Confining the equilibrium size of ¹A₁′ in two electrons on four charges 3/4 (centred triangle)

Two electrons move in the continuum around fixed point charges: X(2), X(3) and X(4) form an equilateral triangle, at a distance R from X(1) at its centre. In atomic units Ĥ = h₁ + h₂ + 1/r₁₂ + C/R, with h = −∇²/2 − (3/4)/r_X(1) − (3/4)/r_X(2) − (3/4)/r_X(3) − (3/4)/r_X(4). Here C/R is the centres' exact repulsion, so C is 3·(9/16)/1 + 3·(9/16)/1.732 ≈ 2.662. The point group is D3h, with X(1) at (0, 0, 0)R, X(2) at (1.00, 0, 0)R, X(3) at (−0.50, 0.87, 0)R and X(4) at (−0.50, −0.87, 0)R. E(R) is the lowest level in ¹A₁′ (totally symmetric). Where is its minimum, with the shape held fixed?

Bounds are rounded outwards (lower ones down, upper ones up), C is rounded down in the bound for small R, and each chord's constant term comes from its rounded slope. Gaps and percentages come from the printed numbers, and the gaps are rounded up.

At each size, h is replaced by certified lower bounds on its levels, and 1/r₁₂ by the smaller (Q r₁₂ Q)⁻¹ on a set Q of orbital pairs. That is Bazley's lower bound on E, and it also gives a ρ below the next level. A normalized ψ of K correlated Gaussians gives the upper bound λ, with residual r = (Ĥ − λ)ψ. For a shift c that makes Ĥ + c positive, (Ĥ − E)(Ĥ − ρ)/(Ĥ + c) ≥ 0. This weighted form of Temple's inequality puts E within the gap μ(ρ + c)/(ρ − λ) of λ, for a certified μ ≥ ⟨r|(Ĥ + c)⁻¹|r⟩, rounded up far enough to cover the rounding of λ. An uncertified scan with a small basis locates the well and guides the choice of sizes. At R = 1.68, where ρ = −0.272 and c = 2.816:

K | λ | weighted gap
8 | −0.8916 | 0.00611·2.544/0.6196 ≤ 0.0251
16 | −0.89392 | 0.00110·2.544/0.62192 ≤ 0.00450
32 | −0.894332 | 0.000146·2.544/0.622332 ≤ 0.000597
64 | −0.8943800 | 1.49×10⁻⁵·2.544/0.6223800 ≤ 0.0000610
128 | −0.89438490 | 1.29×10⁻⁶·2.544/0.62238490 ≤ 0.00000528

The well's lowest upper bound is U = −0.89438490, at R = 1.68. Other sizes, each with its own c, can do with fewer Gaussians where they lie well above that:

R | Bazley | ρ | K | λ | weighted gap | best lower bound L | seconds
0.6 | 0.0168 | 1.303 | 8 | 0.0572 | 0.00734·5.467/1.2458 ≤ 0.0323 | 0.0249 | 6.1
1.25 | −0.8695 | −0.062 | 16 | −0.84614 | 0.000947·3.109/0.78414 ≤ 0.00376 | −0.84990 | 6.0
1.57 | −0.9093 | −0.232 | 64 | −0.8921954 | 1.32×10⁻⁵·2.773/0.6601954 ≤ 0.0000555 | −0.8922509 | 15
1.655 | −0.9102 | −0.263 | 128 | −0.89427230 | 1.16×10⁻⁶·2.569/0.63127230 ≤ 0.00000473 | −0.89427703 | 40
1.674 | −0.9100 | −0.269 | 128 | −0.89437637 | 1.23×10⁻⁶·2.541/0.62537637 ≤ 0.00000500 | −0.89438137 | 42
1.68 | −0.9101 | −0.272 | 128 | −0.89438490 | 1.29×10⁻⁶·2.544/0.62238490 ≤ 0.00000528 | −0.89439018 | 56
1.689 | −0.9099 | −0.276 | 128 | −0.89437650 | 1.45×10⁻⁶·2.529/0.61837650 ≤ 0.00000594 | −0.89438244 | 39
1.707 | −0.9096 | −0.282 | 128 | −0.89428625 | 1.34×10⁻⁶·2.519/0.61228625 ≤ 0.00000552 | −0.89429177 | 46
1.8 | −0.9066 | −0.312 | 64 | −0.8924266 | 1.43×10⁻⁵·2.43/0.5804266 ≤ 0.0000599 | −0.8924865 | 17
2.25 | −0.8746 | −0.407 | 32 | −0.863835 | 0.000194·1.9/0.456835 ≤ 0.000807 | −0.864642 | 8.5
4.7 | −0.6816 | −0.530 | 8 | −0.6737 | 0.00885·1.554/0.1437 ≤ 0.0958 | −0.6816 | 4.6
10 | −0.5864 | −0.565 | 8 | −0.5819 | 0.00387·1.739/0.0169 ≤ 0.3983 | −0.5864 | 4.3
21 | −0.5725 | −0.564 | 8 | −0.562 | no bound | −0.5725 | 11

Scaling lengths by R turns R²Ĥ into a kinetic energy plus R times a fixed potential, so R²E is concave and lies above its chords. Between sizes a and b, R²(E − U) is therefore at least its own chord less |U|(R − a)(b − R). Give each size with L > U the reach w = R√((L − U)/|U|), rounded down. By Cauchy–Schwarz, E stays above U between two sizes whose reaches add up to more than the step between them:

R | L − U | w | w + next w, against the step
0.6 | 0.91928490 | 0.608 | 0.886 > 0.65
1.25 | 0.04448490 | 0.278 | 0.3546 > 0.32
1.57 | 0.00213400 | 0.0766 | 0.0947 > 0.085
1.655 | 0.00010787 | 0.0181 | 0.02142 > 0.019
1.674 | 0.00000353 | 0.00332 | —
1.68 | −0.00000528 | no reach | —
1.689 | 0.00000246 | 0.0028 | 0.0202 > 0.018
1.707 | 0.00009313 | 0.0174 | 0.1003 > 0.093
1.8 | 0.00189840 | 0.0829 | 0.4929 > 0.45
2.25 | 0.02974290 | 0.41 | 2.7 > 2.45
4.7 | 0.21278490 | 2.29 | 8.15 > 5.3
10 | 0.30798490 | 5.86 | 18.36 > 11
21 | 0.32188490 | 12.5 | —

For small R, uniting the centres and dropping the electrons' repulsion (1s², charge 3) gives E ≥ −9 + 2.6617/R, which is at least −0.13 up to R = 0.3. Its reach there is 0.277, and 0.885 > 0.3 joins it to R = 0.6. For large R, the lowest level of h is above −0.3885 at R = 21 and never falls on stretching (Lieb and Simon), so from there on E ≥ −0.7770 > U. Over all R, then, E is lowest between R = 1.674 and 1.689 (±0.45%). The chords there, rounded down to R²E ≥ 2.52222404 − 3.00389934R and 2.53372841 − 3.01074718R, keep E above −0.8943904 and −0.8943933, so that minimum is in [−0.8943933, −0.89438490]. The minimum is between 0.33188490 and 0.3318933 below separated centres with one 1s electron on a charge 3/4 and one 1s electron on another charge 3/4 (−9/32 − 9/32 = −0.5625), a depth known to ±0.0013%. Other ways of breaking up, or of changing shape, may lie lower. Bazley's bounds alone first exceed U at R = 1.25 and 2.25, going outwards.